The ground-state spin of Cr₆Ni₂ as a singly bridged double cubane

Sites 1, 2, 3, 6, 7, 8 are Cr³⁺ (s = 3/2); sites 4, 5 are Ni²⁺ (s = 1). H = Σ J Sᵢ·Sⱼ over 13 bonds (model values, cm⁻¹):
J = 8 on 4–5
J = 4 on 1–2, 1–3, 2–3, 6–7, 6–8, 7–8
J = −4 on 1–4, 2–4, 3–4, 5–6, 5–7, 5–8
Without diagonalizing, which total spin from 0 to 11 has the least energy E(S)? M is the total Sᶻ.

Bounds are rounded outwards (lower ones down, upper ones up). Differences and the percentage come from the printed bounds.

Lieb–Mattis fails on the loop 1–2–3–1, with its 3 antiferromagnetic bonds. A best collinear state turns 2, 3, 4, 6 down and frustrates 1–4, 2–3, 5–6, 7–8, for an energy −98 + 2×30 = −38 and |M| = 0.

S(A) sums the spins on the sites A, and a ⊗ b → c gives the sizes of two spins and of their sum. In a coupled state Sᵢ acts as gᵢS(A) (projection theorem), with g = 1 at first. Joining A to B adds the energy K times the product S(A)·S(B), where K = Σ J gᵢgⱼ over the bonds between them:
  S₁ with S₂, 3/2 ⊗ 3/2 → 1: product (2 − 3.75 − 3.75)/2 = −2.75, K = 4, energy −11; g scales by 1/2 and 1/2.
  S(1,2) with S₃, 1 ⊗ 3/2 → 1/2: product (0.75 − 2 − 3.75)/2 = −2.5, K = 2×4×(1/2) = 4, energy −10; g scales by (2 − 2.5)/0.75 = −2/3 and 5/3.
  S₆ with S₇, 3/2 ⊗ 3/2 → 1: product (2 − 3.75 − 3.75)/2 = −2.75, K = 4, energy −11; g scales by 1/2 and 1/2.
  S(6,7) with S₈, 1 ⊗ 3/2 → 1/2: product (0.75 − 2 − 3.75)/2 = −2.5, K = 2×4×(1/2) = 4, energy −10; g scales by (2 − 2.5)/0.75 = −2/3 and 5/3.
  S₅ with S(6,7,8), 1 ⊗ 1/2 → 3/2: product (3.75 − 2 − 0.75)/2 = 0.5, K = −2×4×(−1/3) − 4×(5/3) = −4, energy −2; g scales by (2 + 0.5)/3.75 = 2/3 and 1/3.
  S₄ with S(5,6,7,8), 1 ⊗ 3/2 → 1/2: product (0.75 − 2 − 3.75)/2 = −2.5, K = 8×(2/3) = 16/3, energy −40/3; g scales by (2 − 2.5)/0.75 = −2/3 and 5/3.
  S(1,2,3) with S(4…8), 1/2 ⊗ 1/2 → 0: product (0 − 0.75 − 0.75)/2 = −0.75, K = −2×4×(−2/3)×(−1/3) − 4×(−2/3)×(5/3) = 8/3, energy −2.
So min E ≤ −2×11 − 2×10 − 2×2 − 40/3 = −178/3, with S = 0. A matrix-product state certifies E(0) ≤ −60.246. Any sector with a lower bound above that is out.

Split H − 10M into solvable pieces, whose minima add up to a lower bound. M′ is a piece's own M:
  −4 S₁·S₄ is least at 3/2 ⊗ 1 → 5/2: 4×(−1.5) = −6; likewise S₂·S₄, S₃·S₄, S₅·S₆, S₅·S₇ and S₅·S₈
  8 S₄·S₅ − 10M′ is least at 1 ⊗ 1 → 1: 8×(−1) − 10×1 = −18
  2 S(1,2,3)² − 10M′ is least at spin 3/2: 2×3.75 − 10×(3/2) = −7.5; likewise S(6,7,8)²
The pieces' fields total 10 on every site. Subtract the squares' s(s+1) terms, 45. The sum is −6×6 − 18 − 2×7.5 − 45 = −114, so at M = S, E(S) ≥ −114 + 10S. That reaches −60.246 at S ≈ 5.38, and excludes S ≥ 6.

A moment bound minimizes ⟨H⟩ requiring only ⟨O†O⟩ ≥ 0 for spin polynomials O of a given degree (at degree 3, scalars and vectors on connected sites), and that S² acts as S(S+1) in the moments used. Optimality adds two facts about a sector's lowest state: ⟨[H, Sᵢ·Sⱼ×Sₖ]⟩ = 0, and ⟨[O, [H, O]]⟩ ≥ 0 for O = Σ c Sᵢ·Sⱼ. Certified bounds on E(S) (costs are for S = 0), with a dash where one wasn't run:
S | multiplets | degree 1 (5 moments, <0.1 s) ≥ | degree 2 (37, <0.1 s) ≥ | + optimality (37, 0.1 s) ≥ | + degree 3 (102, 0.4 s) ≥ | trial ≤
0 | 244 | −69.001 | −61.001 | −61.001 | −61.001 | −60.246
1 | 664 | −68.001 | −59.402 | −59.400 | −59.214 | −59.213
2 | 910 | −66.001 | −56.606 | – | – | –
3 | 946 | −63.001 | −52.529 | – | – | –
4 | 811 | −59.001 | – | – | – | –
5 | 589 | −54.001 | – | – | – | –
The spins not listed are already excluded.

Degree 1 removes S = 4 and 5; degree 2 removes S = 1, 2 and 3. E(0) is enclosed to 0.755 cm⁻¹ (1.3% of 60.246). So the ground state has S = 0, as the collinear state suggests. The lowest level of another spin lies between −59.214 + 60.246 = 1.032 and −59.213 + 61.001 = 1.788 cm⁻¹ higher.

Uncertified, symmetrized ⟨Sᵢ·Sⱼ⟩ at S = 0 in the last relaxation (trial state in brackets), for one bond of each symmetry class: −1.88 (−1.75) on 1–2, 0.00 (0.14) on 1–4, −2.00 (−1.86) on 4–5.